A strict-correlation bound on the ground state of five electrons hopping on 9 sites of a diamond lattice

A finite lattice model has five spin-½ electrons, at most two per site. With coordinates in units of 1/√3, the sites are A (3,1,0), B (1,3,0), C (0,0,1), D (2,2,1), E (1,1,2), F (3,3,2), G (2,0,3), H (4,2,3), J (2,4,3). The softened Coulomb pair energy 500/√(r² + 9) is rounded to w = 158, 146, 140, 132, 128, 121 at squared distances r² = 1, 8/3, 11/3, 16/3, 19/3, 8. A pair on one site has w = 167. A uniform field, adding 47 per unit of the first coordinate, gives the rounded site energies v = A 141, B 47, C 0, D 94, E 47, F 141, G 94, H 188, J 94. With n_i counting the particles on site i, the Hamiltonian is Ĥ = T + Σ v_i n_i + W, where W is the total repulsion and T hops with amplitude −t = −8 along the bonds AD, BD, CE, DE, DF, EG, FH, FJ. E₀ is its lowest eigenvalue.

Bounds are rounded outwards (lower ones down, upper ones up). Gaps come from the printed numbers.

The pair energies are
    A   B   C   D   E   F   G   H   J
A 167 146 140 158 146 146 140 140 128
B     167 140 158 146 146 128 128 140
C         167 146 158 128 146 121 121
D             167 158 158 146 146 146
E                 167 146 158 140 140
F                     167 140 158 158
G                         167 146 132
H                             167 146
J                                 167

Upper bounds. Without hopping, the best configuration (list of occupied sites) is BBCCJ, with repulsion 167 + 140 + 140 + 140 + 140 + 140 + 140 + 167 + 121 + 121 = 1416 and site energy 188, so E₀ ≤ 1604. A trial vector from diagonalizing 3024 states of least |S_z| gives E₀ ≤ 1598.7292, with ⟨n⟩ = A 0.0008, B 1.93, C 1.97, D 0.05, E 0.04, F 0.01, G 0.01, H 0.0002, J 0.99. Gaps are relative to the 5.2708 that hopping gains.

Lower bounds. For any potential u, Ĥ = (T + Σ (v_i + u_i) n_i) + (W − Σ u_i n_i). The first part describes free fermions, and is at least the sum of its lowest filled levels, which are rounded down here. The second is classical, and is at least its minimum over the 882 configurations.
1. Take u = 0. The filled levels sum to −2·1.3617 + 2·44.4196 + 47.0000 = 133.1158. The classical minimum is 1345, at ACCHJ (tied with BCCHJ). So E₀ ≥ 1478.1158 (gap 2288%).
2. Take u = −v, which leaves bare hopping. The filled levels sum to −2·18.3060 − 2·11.3138 − 6.9923 = −66.2319. The classical minimum is 1416 + 188 = 1604, at BBCCJ. So E₀ ≥ 1537.7681 (gap 1157%).
3. Take the mean field of the trial occupations, Σ_{j≠i} w_ij ⟨n_j⟩ + 83.5⟨n_i⟩, rounded and shifted: u = (130, 21, 0, 180, 175, 135, 110, 75, 36). The filled levels sum to −2·0.2887 + 2·67.6882 + 129.5601 = 264.3591. The classical minimum is 1574 − 845 = 729, at DDEEF. So E₀ ≥ 993.3591 (gap 11485%).
4. Maximize over u, which is Kohn–Sham theory with the strictly correlated functional, and round: u = (38, 71, 65, 80, 86, 44, 31, 0, 25). The filled levels sum to 2·64.0491 + 2·116.6727 + 118.0306 = 479.4742. The classical minimum is 1383 − 264 = 1119, at ABCCJ (tied with BBCCJ, BBCGJ, BCCDJ, BCCEJ, BCCFJ and BCCHJ). So E₀ ≥ 1598.4742 (gap 4.8%).

Before u is rounded, mixtures of the free ground states and of the classical minima share one density, A 0.0008, B 1.87, C 1.97, D 0.05, E 0.06, F 0.02, G 0.03, H 0.0002, J 1.00 (uncertified). The determinant of the filled levels is itself a trial state, with energy at most 1599.1. The gap of 0.2550 has two sources: the trial vector lies 0.0815 above step 4's sum of levels and 0.1735 above its classical minimum. Seven of the vector's likeliest configurations are
configuration | repulsion W | Σu | W − Σu above its minimum | probability
BBCCJ | 1416 | 297 | 0 | 0.893
BCCDJ | 1425 | 306 | 0 | 0.044
BBCEJ | 1438 | 318 | 1 | 0.024
BCCEJ | 1431 | 312 | 0 | 0.017
BBCCF | 1442 | 316 | 7 | 0.011
BCCGJ | 1381 | 257 | 5 | 0.0054
BCDEJ | 1453 | 327 | 7 | 0.0010

Changing the hopping, with u optimized anew and each gap relative to that hopping's gain:
t | E₀ ≥, with u = 0 | E₀ ≥, best u | E₀ ≤ | gap
3 | 1484.8 | 1603.2776 | 1603.2901 | 1.8%
8 | 1478.1 | 1598.4742 | 1598.7292 | 4.8%
10 | 1473.8 | 1594.92 | 1595.52 | 7.1%
30 | 1399.6 | 1514.35 | 1522.00 | 9.3%
100 | 929.9 | 1029.92 | 1043.79 | 2.5%
300 | −688.6 | −580.21 | −565.41 | 0.68%